Weighted Anderson clusters for a spin-½ Heisenberg strip with two sites, one triangle and two squares per cell

Each cell n ∈ ℤ has spins aₙ and bₙ of length ½ (ħ = 1), and

H = Σₙ [0.5 (aₙ·aₙ₊₁ + aₙ·bₙ₊₁ + bₙ·aₙ₊₂) + aₙ·aₙ₊₂].

Bound the ground-state energy per cell, e, by sharing each coupling among its copies in a finite cluster, equally and then optimally.

Gaps come from the printed, rounded bounds.

If the translates of K add up to H, then e is at least K's lowest level. All bounds are verified and rounded outwards. On the consecutive sites a₁, b₁, a₂, b₂, a₃ (written a₁…a₃), equal shares give

K = (1/4) (a₁·a₂ + a₂·a₃) + (1/2) (a₁·b₂ + b₁·a₃) + a₁·a₃.

The sectors of K begin at −1.0091 for total spin ½ (5 multiplets), −0.803 for 3/2 (4) and 0.625 for 5/2 (1). The lowest is a root of 128λ³ + 144λ² + 12λ − 3. So e ≥ −1.010.

On a₁…a₄, equal shares give

K = (1/6) (a₁·a₂ + a₂·a₃ + a₃·a₄) + (1/4) (a₁·b₂ + a₂·b₃ + b₁·a₃ + b₂·a₄) + (1/2) (a₁·a₃ + a₂·a₄).

The sectors of K begin at −0.9723 for total spin ½ (14 multiplets), −0.822 for 3/2 (14), −0.205 for 5/2 (6) and 0.625 for 7/2 (1). So e ≥ −0.973.

The lowest multiplet has ⟨a₁·a₂⟩ = −0.17, ⟨a₂·a₃⟩ = 0.12 and ⟨a₃·a₄⟩ = −0.17; ⟨a₁·b₂⟩ = −0.386 and ⟨a₂·b₃⟩ = −0.420; ⟨b₁·a₃⟩ = −0.420 and ⟨b₂·a₄⟩ = −0.386. To first order, moving part of a positive coupling to a copy with a higher mean raises the level. Optimizing and rounding gives

K = 0.05 a₁·a₂ + 0.4 a₂·a₃ + 0.05 a₃·a₄ + 0.45 a₁·b₂ + 0.05 a₂·b₃ + 0.05 b₁·a₃ + 0.45 b₂·a₄ + 0.5 a₁·a₃ + 0.5 a₂·a₄.

The sectors of K begin at −0.929 for total spin ½, −0.894 for 3/2, −0.247 for 5/2 and 0.625 for 7/2. So e ≥ −0.929. This cluster's −0.928 in the table below uses the shares before rounding.

Matrix-product states of bond dimension χ give e ≤ −0.517 (χ = 2), −0.611 (χ = 4), −0.629 (χ = 8), −0.657 (χ = 16), −0.668 (χ = 32) and −0.671 (χ = 48). For 11 of the 19 clusters tried, picked by their results, the table has the lower bound with equal shares, that level's total spin, and the bound with optimized shares. A gap is the distance to −0.671 as a fraction of |e| ≈ 0.671.

cluster | spins | states | equal shares | total spin | gap | optimized | gap | time
a₁…a₃ | 5 | 32 | −1.010 | ½ | 51% | −1.010 | 51% | 0.01 s
a₁…b₃ | 6 | 64 | −1.081 | 0 | 61% | −1.010 | 51% | 0.03 s
a₁…a₄ | 7 | 128 | −0.973 | ½ | 45% | −0.928 | 38% | 0.03 s
a₁…b₄ | 8 | 256 | −0.936 | 1 | 39% | −0.889 | 32% | 0.1 s
a₁…a₅ | 9 | 512 | −0.849 | ½ | 27% | −0.758 | 13% | 0.1 s
a₁…b₅ | 10 | 1024 | −0.820 | 1 | 22% | −0.758 | 13% | 0.4 s
a₁…a₆ | 11 | 2048 | −0.788 | ½ | 17% | −0.740 | 10% | 0.8 s
a₁…b₆ | 12 | 4096 | −0.790 | 0 | 18% | −0.740 | 10% | 3 s
a₁…a₇ | 13 | 8192 | −0.778 | ½ | 16% | −0.733 | 9.2% | 6 s
b₁…b₇ | 13 | 8192 | −0.782 | ½ | 17% | −0.739 | 10% | 4 s
a₁…b₇ | 14 | 16384 | −0.768 | 1 | 14% | −0.733 (unconverged) | 9.2% | 16 s

So −0.733 ≤ e ≤ −0.671. The lower bound comes from the row a₁…a₇, by a separate certificate that is not printed. Optimized, a₁…a₅ already beats the −0.768 of 14 spins with equal shares. On a₁…a₆ optimizing gains 0.048. With the rest kept equal, reweighting aₙ·aₙ₊₁, aₙ·bₙ₊₁ and bₙ·aₙ₊₂ alone recovers over 99.9% of the unrounded gain; aₙ·aₙ₊₂ alone, 4% (separate gains need not add up).

On a₁…a₇, the rounded shares below, listed from left to right, prove e ≥ −0.734. This cluster's −0.733 in the table above uses the shares before rounding. At the optimum, some state of the lowest level gives all copies of a term one mean. The means are uncertified.

term | copies' means at equal shares | new shares | common mean at the optimum | trial state
aₙ·aₙ₊₁ | −0.17, 0.05, −0.11, −0.11, 0.05, −0.17 | 0.02, 0.09, 0.14, 0.14, 0.09, 0.02 | −0.060 | −0.074
aₙ·bₙ₊₁ | −0.47, −0.47, −0.26, −0.26, −0.42 | 0.06, 0.04, 0.12, 0.18, 0.1 | −0.338 | −0.334
bₙ·aₙ₊₂ | −0.42, −0.26, −0.26, −0.47, −0.47 | 0.1, 0.18, 0.12, 0.04, 0.06 | −0.338 | −0.326
aₙ·aₙ₊₂ | −0.42, −0.40, −0.18, −0.40, −0.42 | 0.14, 0.22, 0.28, 0.22, 0.14 | −0.364 | −0.304

Periodic rings have the uncertified energies per cell −0.6783 for 6 cells (inside [−0.733, −0.671]), −0.7135 for 7 (inside) and −0.6583 for 8 (above).

With coupling J on aₙ·aₙ₊₂, the cluster a₁…a₄ has these rounded best shares. The upper bounds use χ ≤ 16.

J | equal-share bound | shares of aₙ·aₙ₊₁ | aₙ·bₙ₊₁ | bₙ·aₙ₊₂ | aₙ·aₙ₊₂ | e ≥ | e ≤
0.25 | −0.693 | 0.15, 0.2, 0.15 | 0.45, 0.05 | 0.05, 0.45 | 0.125, 0.125 | −0.643 | −0.510
0.5 | −0.755 | 0.1, 0.3, 0.1 | 0.45, 0.05 | 0.05, 0.45 | 0.25, 0.25 | −0.705 | −0.543
1.5 | −1.270 | 0.05, 0.4, 0.05 | 0.35, 0.15 | 0.15, 0.35 | 0.75, 0.75 | −1.248 | −0.825
2 | −1.604 | 0.1, 0.3, 0.1 | 0.3, 0.2 | 0.2, 0.3 | 1, 1 | −1.592 | −1.020